Seven protons in the 0h11/2 shell with a delta force: bounds on the ground state

Seven protons occupy one j = 11/2 orbit, a finite basis of 12 states, as in the simplest model of ¹⁵³Lu on a ¹⁴⁶Gd core. In MeV,
H = −2 n₀ − 0.49 n₂ − 0.26 n₄ − 0.16 n₆ − 0.11 n₈ − 0.06 n₁₀,
where n_J counts the pairs of angular momentum J = 0, 2, …, 10. The pair energies are those of an attractive contact force, scaled and rounded. Bound E, the lowest of the 49 levels with any total spin I.

After allowing for any numerical error, bounds are rounded outwards (lower ones down, upper ones up), and the certificate's collected terms down. Gaps and percentages come from the printed numbers.

⟨H⟩ depends only on the mean n_J ≥ 0, so minimizing it under any conditions that every state obeys bounds E from below. There are 7·6/2 = 21 pairs, so E ≥ 21·(−2) = −42. That minimum has n₀ = 21.

The square of the rank-k multipole operator (k = 1, …, 11) can't be negative. Recoupled into pairs, it is G_k = 7 + 2 Σ R_k(J) n_J ≥ 0, with R_k(J) = −12{11/2 11/2 J; 11/2 11/2 k} (a 6j symbol). The five holes form pairs too. In a channel of w = 2J + 1 states, reordering the operators counts h_J = n_J + w(1 − 2·7/12) ≥ 0 of them, so n₀ ≥ 1/6, n₂ ≥ 5/6, n₄ ≥ 3/2, n₆ ≥ 13/6, n₈ ≥ 17/6 and n₁₀ ≥ 7/2. With v particles unpaired (the seniority), the quasi-spin Casimir gives n₀ = (7 − v)(7 − v)/24. The levels divide into 1 with v = 1, 14 with v = 3 and 34 with v = 5, so n₀ ≤ 3/2.

Of these 18 inequalities the minimum violates twelve. Each step imposes the violated one that raises the bound most. Only the closest runners-up are named, and bounds come from the unrounded minima.
1. G₁₁ = 7 − (58786 n₀ + 35530 n₂ + 10659 n₄ + 1463 n₆ + 77 n₈ + n₁₀)/29393 is −35 there. Imposing G₁₁ ≥ 0 gives E ≥ −8.979, at n₀ ≈ 3.05 and n₆ ≈ 17.95. In its place, n₀ ≤ 3/2 would give −12.555, G₃ (which was −35) would give −19.863 and G₁ (which was −35) would give −19.933.
2. Imposing n₀ ≤ 3/2 gives E ≥ −7.089, at n₀ = 3/2, n₄ ≈ 9.68 and n₆ ≈ 9.82. In its place, G₉ (which was −13) would give −8.013, n₂ ≥ 5/6 would give −8.342 and n₄ ≥ 3/2 would give −8.686.
3. G₁ = 7 − (286 n₀ + 262 n₂ + 206 n₄ + 118 n₆ − 2 n₈ − 154 n₁₀)/143 is −18.0 there. Imposing G₁ ≥ 0 gives E ≥ −6.307, at n₀ = 3/2, n₂ ≈ 3.28, n₈ ≈ 14.55 and n₁₀ ≈ 1.67. In its place, n₁₀ ≥ 7/2 would give −6.794.
4. Imposing n₄ ≥ 3/2 gives E ≥ −6.299, at n₀ = 3/2, n₂ ≈ 2.83, n₄ = 3/2, n₈ ≈ 12.21 and n₁₀ ≈ 2.95. In its place, G₃ (which was −2.3) would give −6.305.
5. G₃ = 7 − (6006 n₀ + 3198 n₂ − 1058 n₄ − 2730 n₆ + 294 n₈ + 2574 n₁₀)/3003 is −2.21 there. Imposing G₃ ≥ 0 gives E ≥ −6.297, at n₀ = 3/2, n₂ ≈ 2.66, n₄ = 3/2, n₆ ≈ 4.49, n₈ ≈ 4.64 and n₁₀ ≈ 6.20. In its place, G₇ (which was −4.3) would give −6.298.
6. G₅ = 7 − (14586 n₀ − 102 n₂ − 5695 n₄ + 4953 n₆ − 2445 n₈ + 4851 n₁₀)/7293 is −0.409 there. Imposing G₅ ≥ 0 gives E ≥ −6.285, at n₀ = 3/2, n₂ = 121/46, n₄ = 3/2, n₆ ≈ 4.30, n₈ ≈ 5.07 and n₁₀ ≈ 6.00.
Now all 18 hold, and G₁₁ is no longer tight. For a certificate, subtract the conditions with rounded multipliers, collect terms, and give all 21 pairs the lowest coefficient:
H ≥ H − 1.3315 (3/2 − n₀) − 0.14726 G₁ − 0.0052998 h₄ − 0.1022 G₃ − 0.028924 G₅
≥ −3.93799 − 0.11174 n₀ − 0.11177 n₂ − 0.11176 n₄ − 0.11176 n₆ − 0.11176 n₈ − 0.11175 n₁₀
≥ −3.93799 − 21·0.11177 ≥ −6.286. The unrounded certificate, which isn't printed, proves the stronger −6.285.
Leaving out one group at a time, the linear program falls to −8.764 without the odd-rank G_k, to −7.006 without seniority and to −6.293 without the hole pairs, and can spare the even-rank G_k.

Trial states in this sector bound E from above. The one of seniority 1, with n_J ≈ 1.50, 1.50, 2.70, 3.90, 5.10, 6.30, gives E ≤ −5.999. The best vector in 49 determinants (8 ms), with n_J ≈ 1.50, 1.50, 2.69, 3.90, 5.11, 6.30, gives E ≤ −6.000. The best vector's excess of 0.286 MeV over −6.286 comes from the certificate's terms (multiplier times value in the unrounded state), led by 0.14726·1.00 for G₁ (51%), 0.1022·1.00 for G₃ (36%), 0.028924·1.00 for G₅ (10%) and 0.0052998·1.19 for h₄ (2%). The other 1% is rounding and smaller terms.

For O of the form a†a†a† (T1) or a†a†a (T2), the three-body terms of O†O + OO† ≥ 0 cancel, which leaves 28 matrix conditions on the n_J, of size ≤ 6. Step 6 violates 15, above all T2 at rank 5/2. That one implies −107 n₀ − 63 n₂ + 203 n₄ − 10 n₆ + 51 n₈ − 61 n₁₀ ≥ 0, where step 6 has −172, and this cut alone gives −6.277. With all 28, a minimum (uncertified) has n_J ≈ 1.50, 2.10, 2.57, 3.89, 4.69, 6.25.
conditions | E ≥ | gap | time
sum rules | −42.000 | 1650% | <1 ms
linear program | −6.285 | 13% | 1 ms
+ T1 | −6.282 | 13% | 20 ms
+ T2 | −6.210 | 9.6% | 50 ms
Gaps to the upper bound are shares of the 2.182 MeV of binding below −3.818, the mean energy of all states. So −6.210 ≤ E ≤ −6.000 MeV, with the lower bound from the T2 row, whose own certificate isn't printed.

At fixed I, Σ J(J + 1) n_J is fixed too, and each spin gets its own two lower bounds and upper bound. Here are eight of them.
I | levels | linear program | + T1, T2 | E ≤
3/2 | 2 | −5.16 | −5.00 | −4.55
5/2 | 3 | −5.14 | −4.98 | −4.61
7/2 | 4 | −5.12 | −4.96 | −4.73
9/2 | 4 | −5.08 | −4.93 | −4.89
11/2 | 5 | −6.14 | −6.09 | −6.00
13/2 | 4 | −4.98 | −4.84 | −4.66
15/2 | 5 | −4.92 | −4.78 | −4.67
17/2 | 4 | −4.85 | −4.71 | −4.43
The ground state lies at or below −6.00. Run on all 17 possible spins, listed or not, the linear program proves that it has I = 11/2, the least bound among the rest being −5.16 at I = 3/2. The least of all the spins' bounds, at I = 11/2, sharpens the result to E ≥ −6.09 MeV.